Combining N-representability conditions on a budget: 8 electrons in 7 orbitals of maleic anhydride with its C5–O6 bond stretched to 1.40 Å

Maleic anhydride (C₄H₂O₃, SMILES O=C1C=CC(=O)O1, with its heavy atoms numbered from the left), with its C5–O6 bond stretched from 1.19 to 1.40 Å. Bond lengths in Å: C4–C5 1.49. We keep 8 electrons in 7 localized RHF/6-31G orbitals, and freeze the other 42. Filled in the mean field: 1 = s(O6), 2 = σ(C4–C5), 3 = σ(C5–O6), 4 = π(C5–O6). Empty: 5 = π*(C5–O6), 6 = σ*(C5–O6), 7 = σ*(C4–C5).

H = Σ h_pq E_pq + ½ Σ (pq|rs)(E_pq E_rs − δ_qr E_ps), where E_pq = a_p†a_q + b_p†b_q, and a and b annihilate up and down electrons. Our bounds are for this finite model, defined by these rounded integrals, with h_pq = h_qp, (pq|rs) = (qp|rs) = (rs|pq) and all others zero. Repulsion integrals under 15 were replaced by their mean field. All energies are in millihartree.
h11 = −4506, h22 = −3540, h33 = −4711, h44 = −3906, h55 = −3320, h66 = −3672, h77 = −2499, h12 = 7, h13 = −405, h16 = 179, h17 = 21, h23 = −97, h26 = −147, h27 = 403, h36 = 377, h37 = −6, h45 = 378, h67 = 73
(11|11) = 853, (11|22) = 246, (11|33) = 546, (11|44) = 607, (11|55) = 423, (11|66) = 573, (11|77) = 253, (22|22) = 714, (22|33) = 392, (22|44) = 320, (22|55) = 446, (22|66) = 402, (22|77) = 645, (33|33) = 777, (33|44) = 569, (33|55) = 517, (33|66) = 709, (33|77) = 397, (44|44) = 569, (44|55) = 459, (44|66) = 557, (44|77) = 319, (55|55) = 517, (55|66) = 520, (55|77) = 437, (66|66) = 694, (66|77) = 406, (77|77) = 633
(13|13) = 30, (14|14) = 91, (15|15) = 43, (16|16) = 59, (25|25) = 31, (26|26) = 18, (27|27) = 153, (34|34) = 53, (35|35) = 26, (36|36) = 191, (37|37) = 16, (45|45) = 139, (46|46) = 28, (56|56) = 37, (57|57) = 27, (67|67) = 20
(11|16) = 63, (11|17) = −21, (11|26) = 28, (11|27) = −38, (11|36) = −178, (11|37) = 18, (11|45) = −203, (22|16) = −42, (22|26) = −23, (22|27) = −19, (22|36) = 92, (22|37) = −27, (22|45) = 96, (33|13) = 47, (33|16) = −80, (33|26) = 33, (33|27) = −95, (33|36) = −49, (33|37) = 23, (33|45) = −46, (44|13) = 31, (44|16) = −23, (44|26) = 24, (44|27) = −60, (44|36) = −94, (44|45) = −114, (55|16) = −41, (55|27) = −98, (55|36) = 34, (55|45) = 28, (66|13) = 30, (66|16) = −58, (66|26) = 25, (66|27) = −98, (66|36) = −56, (66|37) = 21, (66|45) = −51, (77|16) = −42, (77|26) = −20, (77|36) = 89, (77|37) = −20, (77|45) = 86
(13|16) = −34, (13|36) = −34, (13|45) = −18, (14|15) = −61, (14|34) = 34, (14|46) = −16, (15|34) = −27, (15|56) = −16, (16|27) = 15, (16|45) = −21, (24|25) = 17, (24|57) = −15, (25|34) = 16, (25|35) = 15, (25|56) = 16, (25|57) = −27, (27|36) = −37, (27|45) = −32, (27|67) = −15, (34|56) = 38, (35|46) = 24, (35|56) = 15, (36|45) = 128

What is the best lower bound on the energy E of the lowest singlet that we can find, if the conditions that we add to P, Q and G may cost 3000 in all? The variational 2-RDM (two-electron reduced density matrix) lower bound, or bootstrap, is a semidefinite program. Its unknowns are the one- and two-body moments (expectation values), and it minimizes ⟨H⟩ under conditions that the true state meets. The moments that it finds, the minimizer, need not be those of any state. They can be taken real, and averaged over spin rotations and the changes of orbitals' signs that leave H unchanged. We start with the sum rules ⟨N⟩ = 8, ⟨E_pq N⟩ = 8⟨E_pq⟩ and ⟨S²⟩ = 0, and with ⟨O†O⟩ ≥ 0 for every O that removes two electrons (the P condition), adds two (Q) or moves one (G).

For orbital 1, say, α1 = a1†a1, β1 = b1†b1, α1′ = 1 − α1, n1 = E11, m1 = 2 − n1, S1 is its spin, and z1, s1 and d1 project on zero, single and double occupation. A configuration lists the number of electrons in each orbital. The upper bound comes from a truncated configuration-interaction (CI) trial state, here multireference CISD (up to two electrons moved from 2222000, 2220200 or 2211110), at −20134.535. Its main configurations, with their weights rounded down, are 2222000 92.1%, 2220200 2.7%, 2211110 1.8%, 2221100 1.1%, 2202020 0.61%, 2022002 0.49%. We build several such states with the help of full CI, which is affordable here, and pick one with a small error. Full CI also guides the search, by showing how much is left to gain. Numbers are computed in floating point unless they are called proved. Proved bounds are rounded outwards. Unproved energies and gains can be off by 1 in their last digit, as we round them so that they add up. Working uses the printed numbers, an expectation value given without working uses the unrounded moments, and a 0 may be a small number rounded.

P, Q and G give −20143.062, which leaves a gap of 8.527. We show a few of the moments, rounded, in units of 10⁻⁴. We mostly pick ones that differ a lot from the trial state's, or that a test below depends on.
moment | meaning | trial state | minimizer
d6 | σ*(C5–O6) doubly occupied | 82 | 110
m2m4 | holes in σ(C4–C5) times holes in π(C5–O6) | 21 | 170
m2n5 | holes in σ(C4–C5) times electrons in π*(C5–O6) | 31 | 221
m2n7 | holes in σ(C4–C5) times electrons in σ*(C4–C5) | 225 | 312
S4·S6 | spin correlation of π(C5–O6) and σ*(C5–O6) | 48 | 68
E63² | a pair from σ(C5–O6) to σ*(C5–O6) | −1598 | −1775
E63E54 | electrons from σ(C5–O6) to σ*(C5–O6) and from π(C5–O6) to π*(C5–O6) | −2430 | −2599
Against the trial state, the minimizer changes the terms of H that move no electrons by +15.29. Among the others, it saves most on moving two electrons from σ(C5–O6) and π(C5–O6) to π*(C5–O6) and σ*(C5–O6) (−4.77), then a pair from σ(C5–O6) to σ*(C5–O6) (−3.39), then a pair from σ(C4–C5) to σ*(C4–C5) (−2.75).
With K = n5 + n6 + n7 electrons excited, ⟨K(K − 1)⟩/⟨K⟩ would be 1 for double excitations alone. It is 1.00 in the trial state and 1.45 in the minimizer, whose excitations come in larger bunches.

Erdahl's T1 condition is ⟨O†O + OO†⟩ ≥ 0 for any sum O of products of three annihilators. The three-body terms cancel. T2 is like T1, but for products of a creator followed by two annihilators. The negative eigenvalues of the whole T1 matrix, over spin orbitals, add up to −1475 in those units, with most weight on products of the orbitals 257 (11%), 346 (8%), 247 (5%) and 356 (5%). Those of T2 add up to −8222, led by 4†27 (3%), 5†45 (3%), 5†36 (2%) and 2†25 (2%).

To find the numbered tests, we scan thousands of simple inequalities at the minimizer, and pick a few that it breaks, favouring short ones with a large estimated gain.

(1) An odd number of electrons in σ(C4–C5), π*(C5–O6) and σ*(C4–C5) leaves a net spin. With Y = m2 − n5 − n7 + 1 and T = S2 + S5 + S7, Y + 2Tz is odd, so its square is at least 1, and averaging over rotations gives 3Y² + 4T² ≥ 3.
⟨Y²⟩ = ⟨1 + 3 m2 − n5 − n7 + 2 z2 + 2 d5 + 2 d7 − 2 m2n5 − 2 m2n7 + 2 n5n7⟩ = 10000 + 3(167) − 1102 − 162 + 2(78) + 2(387) + 2(76) − 2(221) − 2(312) + 2(152) = 9557
⟨T²⟩ = ⟨¾ s2 + ¾ s5 + ¾ s7 + 2 S2·S5 + 2 S2·S7 + 2 S5·S7⟩ = ¾(11) + ¾(328) + ¾(10) + 2(2) + 2(−4) + 2(−2) ≈ 254
⟨3Y² + 4T² − 3⟩ = 3(9557) + 4(254) − 30000 = −313, which is impossible. The trial state gives 29.6.

(2) The spin of π(C5–O6) can couple to σ*(C5–O6) only while that holds one electron, and S4·S6 is −¾ in a singlet and ¼ in a triplet. So S4·S6 ≤ ¼ s6.
⟨¼ s6 − S4·S6⟩ = ¼(234) − 68 = −9.5, which is impossible. The trial state gives 10.4.

(3) This tests the spins and occupations of σ(C4–C5), π*(C5–O6) and σ*(C4–C5) with the T1 operators u = a2a5b7 and v = b2a5a7, writing (u,v) for ⟨u†v + vu†⟩.
(u,u) = ⟨α2α5β7 + α2′α5′β7′⟩ = ⟨½ m2 − ¼ m2n5 − ¼ m2n7 + ¼ n5n7 + ⅓ S2·S5 − ⅓ S2·S7 − ⅓ S5·S7⟩ = ½(167) − ¼(221) − ¼(312) + ¼(152) + ⅓(2) − ⅓(−4) − ⅓(−2) ≈ −9.1, which is already impossible
(v,v) = ⟨β2α5α7 + β2′α5′α7′⟩ = ⟨½ m2 − ¼ m2n5 − ¼ m2n7 + ¼ n5n7 − ⅓ S2·S5 − ⅓ S2·S7 + ⅓ S5·S7⟩ = ½(167) − ¼(221) − ¼(312) + ¼(152) − ⅓(2) − ⅓(−4) + ⅓(−2) = −11.75, which is already impossible
(u,v) = ⟨−a2†b7†b2a7⟩ = ⟨⅔ S2·S7⟩ = ⅔(−4) ≈ −2.7
For O = u + v, (O,O) = −9.1 + (−11.75) + 2(−2.7) = −26.25, which is impossible. The trial state gives 3.2.

(4) An odd number of electrons in σ(C4–C5), π(C5–O6) and σ*(C4–C5) leaves a net spin. With Y = m2 − m4 − n7 + 1 and T = S2 + S4 + S7, Y + 2Tz is odd, so 3Y² + 4T² ≥ 3.
⟨Y²⟩ = ⟨1 + 3 m2 − m4 − n7 + 2 z2 + 2 z4 + 2 d7 − 2 m2m4 − 2 m2n7 + 2 m4n7⟩ = 10000 + 3(167) − 1071 − 162 + 2(78) + 2(362) + 2(76) − 2(170) − 2(312) + 2(110) = 9556
⟨T²⟩ = ⟨¾ s2 + ¾ s4 + ¾ s7 + 2 S2·S4 + 2 S2·S7 + 2 S4·S7⟩ = ¾(11) + ¾(348) + ¾(10) + 2(−10) + 2(−4) + 2(−7) ≈ 235
⟨3Y² + 4T² − 3⟩ = 3(9556) + 4(235) − 30000 = −392, which is impossible. The trial state gives 94.

Braces limit O to some orbitals. Three sets in braces give the orbitals for each of O's three factors. Doublet or quartet limits O to that spin. Three-positivity is ⟨O†O⟩ ≥ 0 for every O with terms of degree one and three, with the three-body moments as new unknowns.
A condition's cost is its number of Lagrange multipliers: one for an equation or inequality, and r(r + 1)/2 for each spin block with r rows, which makes 3724 for P, Q and G. Its least eigenvalue is that of its matrix at the current minimizer, in the moments' units, with a row for each distinct product of operators. Its gain is the rise in the bound when we add it and solve again. Higher moments are chosen to make the least eigenvalue as large as possible, even where kept conditions share them.
These are the candidates, each tried on its own. Some come from the tests. The others are of types drawn at random, with any orbitals picked from many choices for a large estimated gain, at this minimizer or at the one with another candidate added.
condition | cost | least eigenvalue | gain
(a) (1) alone | 1 | – | 0.211
(b) (2) for every choice of orbitals | 42 | – | 0.061
(c) quartet T1 | 630 | −18 | 1.000
(d) T1 on {1,3,4,5,6} | 875 | −46 | 1.226
(e) T1 on {1,2,3,5,7} | 875 | −25 | 1.056
(f) three-positivity on {2,4,7} | 1094 | −27 | 0.757
(g) T1 on {2,4,6}{2,3,4,7}{2,3,4,5,7} | 1675 | −43 | 2.409
(h) quartet T2 on {2,3,5,7}†{2,4,5,6,7}{3,4,5,6,7} | 1830 | −36 | 2.684

Do the gains add? We try some pairs.
conditions | cost | sum of their gains | gain together
(a) and (d) | 876 | 1.437 | 1.354
(a) and (e) | 876 | 1.267 | 1.056
(a) and (h) | 1831 | 2.895 | 2.923
(b) and (c) | 672 | 1.061 | 1.046
(b) and (g) | 1717 | 2.470 | 2.409
(c) and (d) | 1505 | 2.226 | 2.236
(c) and (f) | 1724 | 1.757 | 1.384
(c) and (h) | 2460 | 3.684 | 3.096
(d) and (f) | 1969 | 1.983 | 1.763
(d) and (g) | 2550 | 3.635 | 3.186
(f) and (g) | 2769 | 3.166 | 2.488
(f) and (h) | 2924 | 3.441 | 2.820
Of these pairs, (f) and (g) overlap most, by 0.678. (a) and (h) help each other most, by 0.028.

These are all the combinations that fit the budget and leave no room for another candidate.
conditions | cost | sum of their gains | gain together
(a), (b), (c), (d) and (e) | 2423 | 3.554 | 2.813
(a), (b), (c), (d) and (f) | 2642 | 3.255 | 2.480
(a), (b), (c), (e) and (f) | 2642 | 3.085 | 1.880
(a), (b), (c) and (g) | 2348 | 3.681 | 2.604
(a), (b), (c) and (h) | 2503 | 3.956 | 3.106
(a), (b), (d), (e) and (f) | 2887 | 3.311 | 2.403
(a), (b), (d) and (g) | 2593 | 3.907 | 3.186
(a), (b), (d) and (h) | 2748 | 4.182 | 3.336
(a), (b), (e) and (g) | 2593 | 3.737 | 2.643
(a), (b), (e) and (h) | 2748 | 4.012 | 3.171
(a), (b), (f) and (g) | 2812 | 3.438 | 2.488
(a), (b), (f) and (h) | 2967 | 3.713 | 2.964
We keep (a), (b), (d) and (h). Adding up the separate gains would have made the same choice.

The gap is now 5.191. What is still wrong with the minimizer?
moment | meaning | trial state | minimizer
m2n5 | holes in σ(C4–C5) times electrons in π*(C5–O6) | 31 | 196
m4n7 | holes in π(C5–O6) times electrons in σ*(C4–C5) | 18 | 116
n5n7 | electrons in π*(C5–O6) times electrons in σ*(C4–C5) | 17 | 155
E54² | a pair from π(C5–O6) to π*(C5–O6) | −3285 | −3417
E63E54 | electrons from σ(C5–O6) to σ*(C5–O6) and from π(C5–O6) to π*(C5–O6) | −2430 | −2555
Against the trial state, the minimizer changes the terms of H that move no electrons by +12.40. Among the others, it saves most on moving two electrons from σ(C5–O6) and π(C5–O6) to π*(C5–O6) and σ*(C5–O6) (−3.56), then a pair from π(C5–O6) to π*(C5–O6) (−1.83), then a pair from σ(C5–O6) to σ*(C5–O6) (−1.78).
⟨K(K − 1)⟩/⟨K⟩ is 1.28, against 1.00 in the trial state.

The negative eigenvalues of T1 add up to −433, led by 247 (9%), 255 (9%), 257 (8%) and 237 (7%). Those of T2 add up to −2870, led by 5†45 (3%), 4†25 (3%), 5†46 (2%) and 5†47 (2%).

(5) This tests the amplitude for moving an electron from σ(C4–C5) to σ*(C5–O6) with the T1 operators u = a2a4a7, v = a2a5a7 and w = a4a6a7.
(u,u) = ⟨α2α4α7 + α2′α4′α7′⟩ = ⟨½ n7 + ¼ m2m4 − ¼ m2n7 − ¼ m4n7 + ⅓ S2·S4 + ⅓ S2·S7 + ⅓ S4·S7⟩ = 3
(v,v) = ⟨α2α5α7 + α2′α5′α7′⟩ = ⟨½ m2 − ¼ m2n5 − ¼ m2n7 + ¼ n5n7 + ⅓ S2·S5 + ⅓ S2·S7 + ⅓ S5·S7⟩ = 0
(w,w) = ⟨α4α6α7 + α4′α6′α7′⟩ = ⟨½ m4 − ¼ m4n6 − ¼ m4n7 + ¼ n6n7 + ⅓ S4·S6 + ⅓ S4·S7 + ⅓ S6·S7⟩ = 442
(u,v) = ⟨−a5†a4α2′ + a5†a4α7⟩ = ⟨−⅙ E54m2 + ⅙ E54n7 − ⅙ E52E24 − ⅙ E74E57⟩ = −2
(u,w) = ⟨a6†a2α4′ − a6†a2α7⟩ = ⟨⅙ E62m4 − ⅙ E62n7 + ⅙ E64E42 + ⅙ E72E67⟩ = 41
(v,w) = ⟨a4†a6†a5a2⟩ = ⟨⅙ E42E65 − ⅙ E62E45⟩ = 19
For O = 8u + 8v − w, (O,O) = 64(3) + 64(0) + 442 + 128(−2) − 16(41) − 16(19) = −582, which is impossible. The trial state gives 168.

T2′ extends T2 by letting each of its two squares add its own single annihilators, on any of the same orbitals, to O.
Leaving out each addition in turn would lose 0.111, 0.000, 0.394 and 1.945. So (2) for every choice of orbitals could now be dropped. For comparison, P, Q and G would leave 3.597 with all of T1 at a cost of 6958, or 0.982 with all of T2′ at a cost of 74781.

For the conditions that we kept, the Lagrange multipliers write H as a constant plus terms with nonnegative expectation values (a sum-of-squares certificate, too long to print). Rounding them and the trial state, checking in exact arithmetic and rounding the result outwards proves −20139.726 ≤ E ≤ −20134.534.
Evaluating the certificate in the trial state shows where the remaining gap is, rounded so as to add up: 0.246 in P, 1.048 in Q, 2.421 in G, 0.052 in (1), 0.488 in T1 on {1,3,4,5,6} and 0.936 in quartet T2 on {2,3,5,7}†{2,4,5,6,7}{3,4,5,6,7}. The other condition has under 0.001. Full CI gives −20135.114, so 0.579 of the gap is the trial state's own error.